The order of the low levels of LiHe₂⁵⁺ (isosceles triangle with apex angle 150°, R = 1 bohr)

Two electrons move in the continuum around fixed nuclei: He(1) and He(2) are each a distance R from Li, at an angle of 150°, where R = 1. In atomic units Ĥ = h₁ + h₂ + 1/r₁₂, with h = −∇²/2 − 2/r_He(1) − 3/r_Li − 2/r_He(2). Energies omit the nuclear repulsion, 2·6/1 + 4/1.9319 ≈ 14.071. The point group is C2v, with He(1) at (0, 0.97, −0.11), Li at (0, 0, 0.15) and He(2) at (0, −0.97, −0.11). Levels are numbered 1¹A₁, 2¹A₁, … in each sector. How much of their order can be proved?

Bounds are rounded outwards (lower ones down, upper ones up). Gaps come from the printed numbers.

The states of h below −1.16 are counted by the eigenvalues above 1 of its Birman–Schwinger kernel. Expanding that in 1950 Sturmians, with a bound on the rest, shows that eigenvalue number 31 is at most 0.978, so there are only 30: 13×a₁ + 7×b₂ + 7×b₁ + 3×a₂. Gaussian orbitals |i⟩ approximate those, and 3×b₂ + 6×a₁ + 3×b₁ + a₂ more allow for correlation. Bounds on their residuals prove h ≥ Σ eᵢ|i⟩⟨i| − 1.16(1 − P), where P projects on all 43. These are the main ones used below, with their radius about the centre of charge, their mean inverse distance from each kind of centre (which shows where they sit) and their e:

orbital | √⟨r²⟩ | ⟨1/r_He(1)⟩ | ⟨1/r_Li⟩ | e
1a₁ | 0.593 | 1.06 | 2.94 | −8.577
1b₂ | 1.08 | 1.47 | 1.09 | −5.755
2a₁ | 1.18 | 1.33 | 1.38 | −4.819
1b₁ | 1.21 | 0.79 | 1.07 | −3.965
3a₁ | 1.3 | 0.82 | 1.06 | −3.860
4a₁ | 1.6 | 0.74 | 0.78 | −3.008
2b₂ | 1.7 | 0.73 | 0.73 | −2.697
1a₂ | 1.7 | 0.70 | 0.69 | −2.641
3b₂ | 2.2 | 0.63 | 0.61 | −2.460

Without repulsion a configuration has its bare energy, the sum of its e. A state with an electron outside P is only known to lie above −8.577 − 1.16 = −9.737, a ceiling on every bound from these orbitals. Bazley's projection restores part of the repulsion: by Cauchy–Schwarz, 1/r₁₂ is at least the operator that is (Q r₁₂ Q)⁻¹ on a set Q of configurations and 0 elsewhere, so that replacement lowers every level. Here Q holds all 1849 products, and the true Ĥ in the same space gives upper bounds (52 s). Each gap is relative to the level's distance below the one-electron ion at −8.575.

level | leading configuration (uncertified) | its bare energy | lower | upper | gap
1¹A₁ | (1a₁)² 97% | −8.577 − 8.577 = −17.154 | −15.566 | −15.451 | 1.7%
1³B₂ | 1a₁ 1b₂ over 99% | −8.577 − 5.755 = −14.332 | −13.460 | −13.437 | 0.47%
1¹B₂ | 1a₁ 1b₂ 98% | −8.577 − 5.755 = −14.332 | −13.219 | −13.165 | 1.2%
1³A₁ | 1a₁ 2a₁ 99% | −8.577 − 4.819 = −13.396 | −12.538 | −12.515 | 0.58%
2¹A₁ | 1a₁ 2a₁ 93% | −8.577 − 4.819 = −13.396 | −12.288 | −12.193 | 2.6%
1³B₁ | 1a₁ 1b₁ 98% | −8.577 − 3.965 = −12.542 | −11.690 | −11.674 | 0.52%
2³A₁ | 1a₁ 3a₁ 98% | −8.577 − 3.860 = −12.437 | −11.605 | −11.589 | 0.53%
1¹B₁ | 1a₁ 1b₁ 96% | −8.577 − 3.965 = −12.542 | −11.566 | −11.526 | 1.4%
3¹A₁ | 1a₁ 3a₁ 95% | −8.577 − 3.860 = −12.437 | −11.487 | −11.446 | 1.4%
3³A₁ | 1a₁ 4a₁ 97% | −8.577 − 3.008 = −11.585 | −10.922 | −10.907 | 0.64%
4¹A₁ | 1a₁ 4a₁ 91% | −8.577 − 3.008 = −11.585 | −10.909 | −10.887 | 0.95%
2³B₂ | 1a₁ 2b₂ 97% | −8.577 − 2.697 = −11.274 | −10.626 | −10.606 | 0.98%
2¹B₂ | 1a₁ 2b₂ 94% | −8.577 − 2.697 = −11.274 | −10.614 | −10.590 | 1.2%
1³A₂ | 1a₁ 1a₂ 97% | −8.577 − 2.641 = −11.218 | −10.590 | −10.573 | 0.85%
1¹A₂ | 1a₁ 1a₂ 96% | −8.577 − 2.641 = −11.218 | −10.583 | −10.562 | 1.1%
5¹A₁ | (1b₂)² 85% | −5.755 − 5.755 = −11.510 | −10.541 | −10.480 | 3.2%
3³B₂ | 1a₁ 3b₂ 97% | −8.577 − 2.460 = −11.037 | −10.517 | −10.504 | 0.67%
3¹B₂ | 1a₁ 3b₂ 92% | −8.577 − 2.460 = −11.037 | −10.482 | −10.455 | 1.4%

The same calculation puts every other level at −10.309 or above, so exactly 10·1 + 8·3 = 34 states lie lower, counting each level's spin and spatial degeneracy. The proved order is 1¹A₁ < 1³B₂ < 1¹B₂ < 1³A₁ < 2¹A₁ < 1³B₁ < 2³A₁ < 1¹B₁ < 3¹A₁ < {3³A₁, 4¹A₁} < {2³B₂, 2¹B₂, 1³A₂, 1¹A₂} < {5¹A₁, 3³B₂, 3¹B₂}, with chains of overlapping enclosures in braces. Within braces, 2³B₂ lies below 1³A₂ and 1¹A₂; 2¹B₂ lies below 1¹A₂; 3³B₂ lies below 3¹B₂. Repulsion puts 1¹A₂ below 5¹A₁, although 1a₁ 1a₂ starts 0.292 above (1b₂)².

Separate Temple–Lehmann bounds with correlated Gaussians narrow 1¹A₁ to [−15.45932578, −15.45931611], 1³B₂ to [−13.4387525, −13.4387317], 1¹B₂ to [−13.1688702, −13.1688434], 1³A₁ to [−12.51769, −12.51731], 2³A₁ to [−11.5926, −11.5915] and 3³A₁ to [−10.9119, −10.9100]. That sharpens the order to 1¹A₁ < 1³B₂ < 1¹B₂ < 1³A₁ < 2¹A₁ < 1³B₁ < 2³A₁ < 1¹B₁ < 3¹A₁ < 3³A₁ < 4¹A₁ < {2³B₂, 2¹B₂, 1³A₂, 1¹A₂} < {5¹A₁, 3³B₂, 3¹B₂}. Within braces, 2³B₂ lies below 1³A₂ and 1¹A₂; 2¹B₂ lies below 1¹A₂; 3³B₂ lies below 3¹B₂.

Where one configuration makes up at least half of both a triplet and a singlet of the same symmetry, the best of these enclosures test Hund's rule. The means are those of the pure configuration in each spin:

configuration | levels | ⟨r₁₂⟩ | ⟨1/r₁₂⟩ | singlet − triplet | lower level
1a₁ 1b₂ | 1³B₂, 1¹B₂ | 1.27, 1.03 | 0.907, 1.23 | [0.2698615, 0.2699091] | triplet
1a₁ 2a₁ | 1³A₁, 2¹A₁ | 1.28, 1.18 | 0.892, 1.26 | [0.22931, 0.32469] | triplet
1a₁ 1b₁ | 1³B₁, 1¹B₁ | 1.30, 1.17 | 0.901, 1.11 | [0.108, 0.164] | triplet
1a₁ 3a₁ | 2³A₁, 3¹A₁ | 1.33, 1.23 | 0.879, 1.08 | [0.1045, 0.1466] | triplet
1a₁ 4a₁ | 3³A₁, 4¹A₁ | 1.65, 1.64 | 0.703, 0.767 | [0.0010, 0.0249] | triplet
1a₁ 2b₂ | 2³B₂, 2¹B₂ | 1.68, 1.66 | 0.700, 0.743 | [−0.008, 0.036] | undecided
1a₁ 1a₂ | 1³A₂, 1¹A₂ | 1.72, 1.72 | 0.674, 0.701 | [−0.010, 0.028] | undecided
1a₁ 3b₂ | 3³B₂, 3¹B₂ | 2.17, 2.15 | 0.557, 0.624 | [0.022, 0.062] | triplet